Handy–Bessis bounds for the well x⁸ + 5x⁶ + 2x⁴ + 6x²

A particle on the whole line has H = ½p² + V, with V = x⁸ + 5x⁶ + 2x⁴ + 6x² and ħ = m = 1. Bound the lowest level, E₀.

Bounds, including derived ones, are rounded outwards (lower ones down, upper ones up). Widths come from the printed numbers.

The lowest state has no node, so μₜ = ∫xᵗψ dx are the moments of a positive measure. For a test function h, (H − E)h = R with
  R = −0.5h″ + (x⁸ + 5x⁶ + 2x⁴ + 6x² − E)h.
At E = E₀, ∫Rψ dx = 0. Taking h = xᵗ for even t gives
  μₜ₊₈ + 5μₜ₊₆ + 2μₜ₊₄ + 6μₜ₊₂ − Eμₜ − 0.5t(t − 1)μₜ₋₂ = 0
With μ₀ = 1, in terms of E, μ₂, μ₄ and μ₆,
  μ₈ = E − 6μ₂ − 2μ₄ − 5μ₆
  μ₁₀ = 1 − 5E + 30μ₂ + Eμ₂ + 4μ₄ + 23μ₆
  μ₁₂ = −5 + 23E − 132μ₂ − 5Eμ₂ − 16μ₄ + Eμ₄ − 111μ₆
  μ₁₄ = 23 − 111E + 636μ₂ + 23Eμ₂ + 99μ₄ − 5Eμ₄ + 539μ₆ + Eμ₆
  μ₁₆ = −111 + 539E + E² − 3096μ₂ − 117Eμ₂ − 487μ₄ + 21Eμ₄ − 2583μ₆ − 10Eμ₆

Their Hankel matrix must be positive. For instance,
  μ₄μ₈ − μ₆² = Eμ₄ − 6μ₂μ₄ − 2μ₄² − 5μ₄μ₆ − μ₆² ≥ 0
  μ₆μ₁₀ − μ₈² = −E² + 12Eμ₂ + 4Eμ₄ + μ₆ + 5Eμ₆ − 36μ₂² − 24μ₂μ₄ − 30μ₂μ₆ + Eμ₂μ₆ − 4μ₄² − 16μ₄μ₆ − 2μ₆² ≥ 0
Where that fails, some h has R > 0, which the integral above forbids at E₀. At E = 1.3,
  h = x⁴ − 2x² + 1.4
  h″ = 12x² − 4
  R = x¹² + 3x¹⁰ − 6.6x⁸ + 9x⁶ − 10.5x⁴ + 5x² + 0.18
R is positive, with minimum 0.18 at x = 0. As h > 0 too, the local energy E + R/h exceeds E, and E₀ > 1.3 (Barta).
At E = 2.2,
  h = x⁶ − 4x⁴ + 5.8x² − 2.9
  h″ = 30x⁴ − 48x² + 11.6
  R = x¹⁴ + x¹² − 12.2x¹⁰ + 24.1x⁸ − 29.1x⁶ + 22.8x⁴ − 6.16x² + 0.58
R is positive, with minimum 0.061 at x ≈ ±0.439. Here h changes sign at x ≈ ±1.07. Kept only where h < 0, so that hR < 0, the test function is a trial state of energy below E, so E₀ < 2.2.
The table has the best bounds found as more moments are used, each with an exactly checked h. Diagonalization guides the search for E. The interval's width is relative to the first excitation energy, E₁ − E₀ ≈ 4.42.

moments up to | largest parity block | E₀ | width | seconds
x⁸ | 3 | ≥ −0.1 | — | 0.01
x¹⁰ | 3 | ≥ −0.1 | — | 0.02
x¹² | 4 | ≥ 1.50 | — | 0.02
x¹⁴ | 4 | [1.50, 2.11] | 0.14 | 0.02
x¹⁶ | 5 | [1.938, 2.11] | 0.039 | 0.02
x²⁰ | 6 | [1.960, 1.978] | 0.0041 | 0.04
x²⁴ | 7 | [1.96559, 1.9672] | 3.6×10⁻⁴ | 0.06
x²⁸ | 8 | [1.965681, 1.965732] | 1.2×10⁻⁵ | 0.05
x³² | 9 | [1.9657180, 1.965731] | 2.9×10⁻⁶ | 0.05
x⁴⁰ | 11 | [1.96572156, 1.96572167] | 2.5×10⁻⁸ | 0.09

Any positive factor may multiply both the measure and the test function, which changes the recursion. With moments up to x¹⁶, and factors scaled to the diagonalized state's size:

factor | E₀ | width
exp(−x²) | [1.954, 1.981] | 0.0061
exp(−2x²) | [1.9633, 1.988] | 0.0056
exp(−6x²) | [1.85, 2.15] | 0.068
exp(−1.4x⁴) | [−401.5, 3.4] | 92
exp(−4x⁴) | ≤ 2.6 | —
exp(−10x⁴) | ≤ 3.0 | —

With the factor exp(−2x²),
  R = −0.5h″ + 4xh′ + (x⁸ + 5x⁶ + 2x⁴ − 2x² + 2 − E)h
  μₜ₊₈ + 5μₜ₊₆ + 2μₜ₊₄ − 2μₜ₊₂ + [2(2t + 1) − E]μₜ − 0.5t(t − 1)μₜ₋₂ = 0
At E = 1.9,
  h = x⁶ − 4x⁴ + x² + 11
  h′ = 6x⁵ − 16x³ + 2x
  h″ = 30x⁴ − 48x² + 2
  R = x¹⁴ + x¹² − 17x¹⁰ + 6x⁸ + 89.1x⁶ − 59.4x⁴ + 10.1x² + 0.1
R is positive, with minimum 0.10 at x = 0. Also h > 0, so E₀ > 1.9.
At E = 2.01,
  h = x⁴ − 0.1x² − 2.35
  h′ = 4x³ − 0.2x
  h″ = 12x² − 0.2
  R = x¹² + 4.9x¹⁰ − 0.85x⁸ − 13.95x⁶ + 11.49x⁴ − 2.099x² + 0.1235
R is positive, with minimum 0.013 at x ≈ ±0.340. Here h changes sign at x ≈ ±1.26, so E₀ < 2.01.

moments up to | E₀ with this factor | width | seconds
x⁸ | ≥ 1.70 | — | 0.01
x¹⁰ | [1.79, 2.6] | 0.18 | 0.02
x¹² | [1.79, 1.999] | 0.047 | 0.02
x¹⁴ | [1.915, 1.988] | 0.017 | 0.03
x¹⁶ | [1.9633, 1.988] | 0.0056 | 0.04
x²⁰ | [1.9636, 1.96593] | 5.3×10⁻⁴ | 0.04
x²⁴ | [1.965698, 1.96593] | 5.2×10⁻⁵ | 0.05
x²⁸ | [1.965702, 1.9657253] | 5.3×10⁻⁶ | 0.06
x³² | [1.9657211, 1.9657235] | 5.4×10⁻⁷ | 0.09
x⁴⁰ | [1.96572163, 1.96572166] | 6.8×10⁻⁹ | 0.1

Perturbation theory about the oscillator 8x², whose lowest state is exp(−2x²), multiplies that state by 1 + h₁ + h₂ + …, with
  h₁ = (−195x² − 4356x⁴ − 3008x⁶ − 384x⁸)/12288
  h₂ = (1527164100x² + 2036662425x⁴ + 2198768040x⁶ + 2141776560x⁸ + 1452987648x¹⁰ + 525808640x¹² + 86753280x¹⁴ + 5160960x¹⁶)/10569646080
Its partial sums, of the terms as rounded, compare with the best bounds on E₀ as follows.

order | energy term | sum | (sum − nearer bound)/(E₁ − E₀)
0 and 1 | 8257/4096 ≈ 2.0159 | 2.0159 | 0.011
2 | ≈ −0.1445 | 1.8714 | −0.021
3 | ≈ 0.4691 | 2.3405 | 0.085
4 | ≈ −3.1248 | −0.7843 | −0.62
5 | ≈ 37.1868 | 36.4025 | 7.8
6 | ≈ −726.4102 | −690.0077 | −160

Let E* be the lowest level for odd states. With test functions x exp(−2x²) h,
  R = −0.5h″ + (4x − x⁻¹)h′ + (x⁸ + 5x⁶ + 2x⁴ − 2x² + 6 − E)h
  μₜ₊₈ + 5μₜ₊₆ + 2μₜ₊₄ − 2μₜ₊₂ + [2(2t + 3) − E]μₜ − 0.5t(t + 1)μₜ₋₂ = 0
  μ₈ = −6 + E + 2μ₂ − 2μ₄ − 5μ₆
  μ₁₀ = 33 − 5E − 24μ₂ + Eμ₂ + 12μ₄ + 23μ₆
  μ₁₂ = −153 + 23E + 126μ₂ − 5Eμ₂ − 78μ₄ + Eμ₄ − 103μ₆
At E = 6.2,
  h = x⁶ − 3x⁴ − 0.5x² + 7
  h′ = 6x⁵ − 12x³ − x
  h″ = 30x⁴ − 36x² − 1
  R = x¹⁴ + 2x¹² − 13.5x¹⁰ − 3.5x⁸ + 63.8x⁶ − 53.4x⁴ + 12.1x² + 0.1
R is positive, with minimum 0.10 at x = 0. Also h > 0, so E* > 6.2.
At E = 6.55,
  h = x⁴ + 0.4x² − 2.6
  h′ = 4x³ + 0.8x
  h″ = 12x² + 0.8
  R = x¹² + 5.4x¹⁰ + 1.4x⁸ − 14.2x⁶ + 9.45x⁴ − 1.82x² + 0.23
R is positive, with minimum 0.077 at x ≈ ±0.839. Here h changes sign at x ≈ ±1.19, so E* < 6.55.
Moments up to x⁴⁰ put E* in [6.38380533, 6.38380545], and E* − E₀ in [4.41808367, 4.41808382].